How a Zeeman field on H polarizes the rest of PH₂Cl

PH₂Cl has the mirror plane yz, with z pointing from P to Cl and the PH₂ bisector tilted by ω from −z towards +y. It has P–H = 1.43 Å, P–Cl = 2.10 Å, ∠HPH = 92° and ω = 80°. Ĥ is the Coulomb Hamiltonian of 14 electrons (20 more are frozen) in 10 orbitals: 9a′² 10a′² 3a″² 11a′² 12a′² 4a″² 13a′² of Hartree–Fock (RHF) in cc-pVDZ, and the 3 virtual combinations closest to the STO-3G space. Its rounded integrals define a finite-basis problem, not the continuum one. Energies are in Eh, with totals counted from E(RHF) = −801.414 Eh. The Fock levels are 9a′ −1.103 (85% on Cl), 10a′ −0.843 (56% on P), 3a″ −0.563 (46% on H), 11a′ −0.546 (56% on Cl), 12a′ −0.487 (78% on Cl), 4a″ −0.449 (84% on Cl), 13a′ −0.389 (58% on P), 14a′ 0.219 (69% on P), 5a″ 0.358 (58% on P) and 15a′ 0.456 (51% on P). Percentages are uncertified weights of orbitals on sets of like atoms and, below, of vectors in excitations i → a of the RHF determinant (only the largest are listed).

ψ is the lowest of 2528 ¹A′ states (in Cs), with energy E₀. Let O_b be the valence spin S_z on atom b, in Löwdin-orthogonalized projections of the valence STO-3G functions. Adding −εO_a to Ĥ, where a is one of the H atoms, changes ⟨O_b⟩ by εR_b to first order. Bound R_b, first when b is one of the H atoms, 2 bonds away. Bounds are rounded outwards. Widths are taken from the printed bounds; other table entries, intermediate steps and diagnostics use unrounded values.

As an exception, the self-response's ratio to the uncoupled one comes from the printed numbers. Its range is rounded outwards.

R_b = 2⟨f|K⁻¹|g⟩, where K = Ĥ − E₀, and f and g are O_aψ and O_bψ, both triplets. An untimed diagonalization, then verified, supplies ψ and the gap in K ⪰ Δ for each symmetry in which f has a part:
symmetry | states | lowest state | Δ | f consists of | ‖f‖ | ‖g‖ | ⟨f, g⟩
³A′ | 3444 | 94% 13a′ → 14a′ | 0.254 | 38% 3a″ → 5a″ and 24% 10a′ → 15a′ | 0.2744 | 0.2744 | 0.0753
³A″ | 3486 | 92% 4a″ → 14a′ | 0.318 | 43% 3a″ → 15a′ and 21% 10a′ → 5a″ | 0.27 | 0.27 | −0.0729

For any x and y, with residuals r = f − Kx and s = g − Ky, J = ⟨f, y⟩ + ⟨x, s⟩ is off by ⟨r|K⁻¹|s⟩. As ‖2K⁻¹ − 1/Δ‖ ≤ 1/Δ, R_b lies in 2J + (⟨r, s⟩ ± ‖r‖‖s‖)/Δ, summed over symmetries (Barnsley–Robinson). With x = y = 0 this is (0.07530 ± 0.2744×0.2744)/0.254 + (−0.07289 ± 0.2700×0.2700)/0.318 ≈ [−0.46, 0.60]. Taking x = f/ω, with f's mean excitation energy ω = 0.487 and 0.505, and y likewise, gives 0.0205 + (0.006943 ± 0.08332×0.08332)/0.254 + (−0.003923 ± 0.06263×0.06263)/0.318 ≈ [−0.005, 0.076]. Later rows make J stationary in larger spaces: the span of O_cψ over all atoms c, or excitations of the determinant. Widths are relative to the uncertified R_b = 0.0257.
x and y | dimension | ms | 2J | centre shift | ± | R_b | relative width | R_a
x = y = 0 | 0 | 91 | 0 | 0.067 | 0.526 | [−0.46, 0.60] | 4120% | [0.00, 1.06]
x ∝ f, y ∝ g | 2 | 150 | 0.0205 | 0.015 | 0.0397 | [−0.005, 0.076] | 315% | [0.598, 0.678]
span of all O_cψ | 3 | 120 | 0.0205 | 0.015 | 0.0397 | [−0.005, 0.076] | 315% | [0.598, 0.678]
singles | 21 | 460 | 0.021 | 0.033 | 0.171 | [−0.12, 0.23] | 1360% | [0.56, 0.91]
up to doubles | 294 | 380 | 0.02 | 0.033 | 0.161 | [−0.11, 0.22] | 1280% | [0.57, 0.90]
up to triples | 1617 | 370 | 0.0256 | 0.001 | 0.0052 | [0.021, 0.032] | 43% | [0.627, 0.639]
up to quadruples | 4200 | 1100 | 0.02559 | 0.0008 | 0.00298 | [0.0234, 0.0294] | 23% | [0.6282, 0.6343]
up to quintuples | 6342 | 2300 | 0.0256806 | 0.0000022 | 0.000009 | [0.025673, 0.025692] | 0.074% | [0.628828, 0.628847]

The 3 vectors made from the correlated ψ give an interval 4.1 times narrower than the 294 excitations of the determinant.

For all atoms, beside the uncertified sum over uncoupled RHF orbitals:
b | bonds from H | ⟨f, g⟩ | uncoupled | x ∝ f, y ∝ g | span of all O_cψ | up to quintuples | first of all the trial spaces to fix the sign
H | 0 | 0.1482 | 0.249 | [0.598, 0.678] | [0.598, 0.678] | [0.628828, 0.628847] | x ∝ f, y ∝ g
P | 1 | −0.1503 | −0.242 | [−0.76, −0.59] | [−0.76, −0.59] | [−0.656678, −0.656651] | x ∝ f, y ∝ g
Cl | 2 | −0.0003 | −0.007 | [−0.05, 0.06] | [−0.05, 0.06] | [0.002137, 0.002151] | up to quintuples
H | 2 | 0.0024 | −8×10⁻⁵ | [−0.005, 0.076] | [−0.005, 0.076] | [0.025673, 0.025692] | up to triples

The signs provably alternate with the number of bonds. The uncoupled estimate has the wrong sign at Cl. By the best bounds on R_a, the self-response is 2.52 to 2.53 times the uncoupled one.